The spin of five strongly repelling electrons on a seven-dot piece of the triangular lattice

The dots, with one orbital each, lie on a triangular grid:

 1   2
   3   4   5
 6       7

The nine nearest-neighbour bonds are 1–2–3–4–5, 1–3, 2–4, 3–6, 4–7 and 5–7. The Hamiltonian is H = −t Σ hᵢⱼ + U Σ nᵢ↑nᵢ↓, where hᵢⱼ = Σσ (c†ᵢσ cⱼσ + h.c.) hops along a bond. Here t = 1, so energies are in units of t.

This finite Hubbard model holds five electrons, and E(S) is its lowest energy with total spin S. Which spin does the ground state have at large U, and from which U on can that be proved?

Each U that suffices for the proof is rounded up, as are bounds marked ≤. Ratios come from the printed numbers.

The one-electron levels are −2.92403, −1.57602, −0.31493, 0.52892, 1, 1.33631 and 1.94975. The fully polarized state fills the lowest five, for an energy of −3.2861 at any U. Let T be the hopping, P project on states with no doubly occupied dot, and Q = 1 − P. At U = ∞ only PTP is left.

S | multiplets in P | in Q | lowest of T | lowest of PTP
1/2 | 105 | 385 | −9.3150 | −4.5638
3/2 | 84 | 140 | −7.2101 | −3.9918
5/2 | 21 | 0 | −3.2861 | −3.2861

The doublet wins at U = ∞, and since that state feels no repulsion, its energy E* ≈ −4.5638 is an upper bound at every U. For another spin, let γ be the height of PTP above E*, and κ the depth of T below E*, so that Q(H − E*)Q ≥ U − κ. With B = QTP, the Schur complement shows that this spin lies above E* once U > κ + ‖B(PTP − E*)⁻¹B†‖, and more crudely once U > κ + ‖B‖²/γ. For S = 3/2 the crude value is about 2.6463 + 13.61/0.5720. Keeping all of QHQ gives the exact U at which the spin passes E*. Each value is rounded up and verified (0.03 s in all), and covers every larger U. S = 5/2 has no states in Q, and stays above E*.

S | κ | γ | ‖B‖² | U that suffices: crude | with the resolvent | with all of QHQ
3/2 | 2.6463 | 0.5720 | 13.61 | 26.5 | 21.8 | 16.3

So the ground state is a doublet for every U ≥ 16.3. The crude test asks for 1.63 times that, and the resolvent for 1.34 times. The doublet's own energy is lower at finite U, and an upper bound found at one U holds for all smaller U. Using it in place of E* extends the proof a step at a time.

from U | E(1/2) ≤ | first other spin to reach it | proved down to U
16.3 | −5.5576 | 3/2 | 4.74
4.74 | −7.0054 | 3/2 | 0.4
0.4 | −9.0167 | none | 0

Together these prove S = 1/2 for all U ≥ 0. Uncertified values of E(S) − E*, for the spins that depend on U, are:

U | S = 1/2 | S = 3/2
0.5 | −4.382 | −2.388
1 | −4.051 | −2.153
2 | −3.487 | −1.748
5 | −2.370 | −0.941
10 | −1.485 | −0.317
20 | −0.830 | 0.096
50 | −0.352 | 0.369

Other electron numbers N < 7 go the same way. Near ties at U = ∞ are left undecided.

N | E* | other S | κ | γ | ‖B‖² | U with the resolvent | with all of QHQ
2 | −4.7258 (S = 0) | 1 | −0.2258 | 0.2258 | 0.00 | 0 | 0
3 | −5.3384 (S = 1/2) | 3/2 | −0.5234 | 0.5234 | 0.00 | 0 | 0
4 | −5.2255 (S = 0) | 1 | 2.5135 | 0.0745 | 13.81 | 155 | 150
4 | the same | 2 | −0.9394 | 0.9394 | 0.00 | 0 | 0
6 | −2.737 (S = 0 or 1, within 0.01) | – | – | – | – | – | –